Bound states of a waveguide junction with three leads

· · A · · ·
· B C · D ·
← E F G H I
· · J K · ↓
· · · ↓ · ·

The lettered columns are 2, 2, 3, 2 and 3 wide, and the rows, from the top, 3, 3, 2 and 3 high. Each arrow continues its row or column to infinity. With hard walls, bound the eigenvalues λₙ of −∇² below the continuum.

Bounds are rounded outwards (lower ones down, upper ones up). Gaps and binding energies come from the printed numbers.

The leads are 2 and 3 wide, so the continuum's edge is π²/9 = 1.096623. Hersch's method gives each shared border its own number p, and adds p∫ψ² over that border to the energy on one side and −p∫ψ² on the other, which changes nothing in total. Each piece then separates into intervals with these Robin coefficients at their ends (∞ at walls), and λ₁ is at least the lowest piece's level. The table gives each interval's two coefficients and its ground state, with rounded constants and coordinates measured within the piece, and adds up the exact levels, each rounded down.

piece | x ends: ground state | y ends: ground state | level ≥
A | (∞, ∞): sin(πx/2) | (−1.37, ∞): sinh(1.37(3−y)) | 2.467 − 1.875 = 0.592
B | (∞, −0.15): sin(0.676x) | (−0.21, ∞): sin(0.339(3−y)) | 0.457 + 0.114 = 0.571
C | (0.15, ∞): sin(0.871(2−x)) | (−0.47, 1.37): sinh(0.436(3−y) + 0.33) | 0.758 − 0.190 = 0.568
D | (∞, ∞): sin(πx/2) | (−1.37, ∞): sinh(1.37(3−y)) | 2.467 − 1.875 = 0.592
E | (1.38, −0.56): sinh(0.489x + 0.37) | (∞, 0.21): sin(0.900y) | −0.240 + 0.810 = 0.570
F | (0.56, 0.22): cos(0.571x − 0.78) | (0.11, 0.47): cos(0.492y − 0.22) | 0.326 + 0.241 = 0.567
G | (−0.22, 0.94): sin(0.139(3−x) + 0.15) | (−0.06, ∞): sin(0.745(2−y)) | 0.019 + 0.555 = 0.574
H | (−0.94, 0.79): cosh(0.944(2−x) + 1.2) | (∞, 1.37): sin(1.21y) | −0.891 + 1.462 = 0.571
I | (−0.79, ∞): sinh(0.775(3−x)) | (0.73, ∞): sin(1.08(2−y)) | −0.601 + 1.171 = 0.570
J | (∞, −0.22): sin(0.613x) | (∞, −0.11): sin(0.442y) | 0.375 + 0.195 = 0.570
K | (0.22, ∞): sin(0.635(3−x)) | (0.73, 0.06): sin(0.404y + 0.51) | 0.402 + 0.163 = 0.565

The lead at E, with p = −1.38, has π²/4 − 1.38² ≥ 0.563 and the leads at I and K, with p = −0.73, have π²/9 − 0.73² ≥ 0.563. So λ₁ ≥ 0.563.

Cutting off a lead 1.5 widths down with a Robin wall of coefficient κ leaves a tail that costs at least its threshold minus κ². So λₙ is at least the smaller of that and the cut region's n-th level, which finite elements bound by Lehmann–Goerisch. The same functions, with tails that decay at the rate κ, give upper bounds. Binding is the edge minus the upper bound.

n | widest lead's κ | lower | upper | binding/edge | gap/binding
1 | 0.6708 | 0.646515 | 0.646525 | 41.0% | 0.0022%
2 | 0.4194 | 0.920609 | 0.920623 | 16.0% | 0.0080%

Neumann cuts at the arrows' tails (Robin ones in narrower leads) leave level 3 at or above 1.351, so exactly two levels lie below the edge. The maps give the trial probabilities in percent (uncertified), with the sign of ψ, or ± where both signs matter.

n = 1, with 2% in the leads:
 · <1  ·  ·  ·
 3  4  · <1  ·
 3 16 16 <1 <1
 · 16 40  ·  ·

n = 2, with 4% in the leads:
  ·  <1   ·   ·   ·
+24 +26   ·  <1   ·
+14 +13  −2  <1  <1
  ·  −2 −15   ·   ·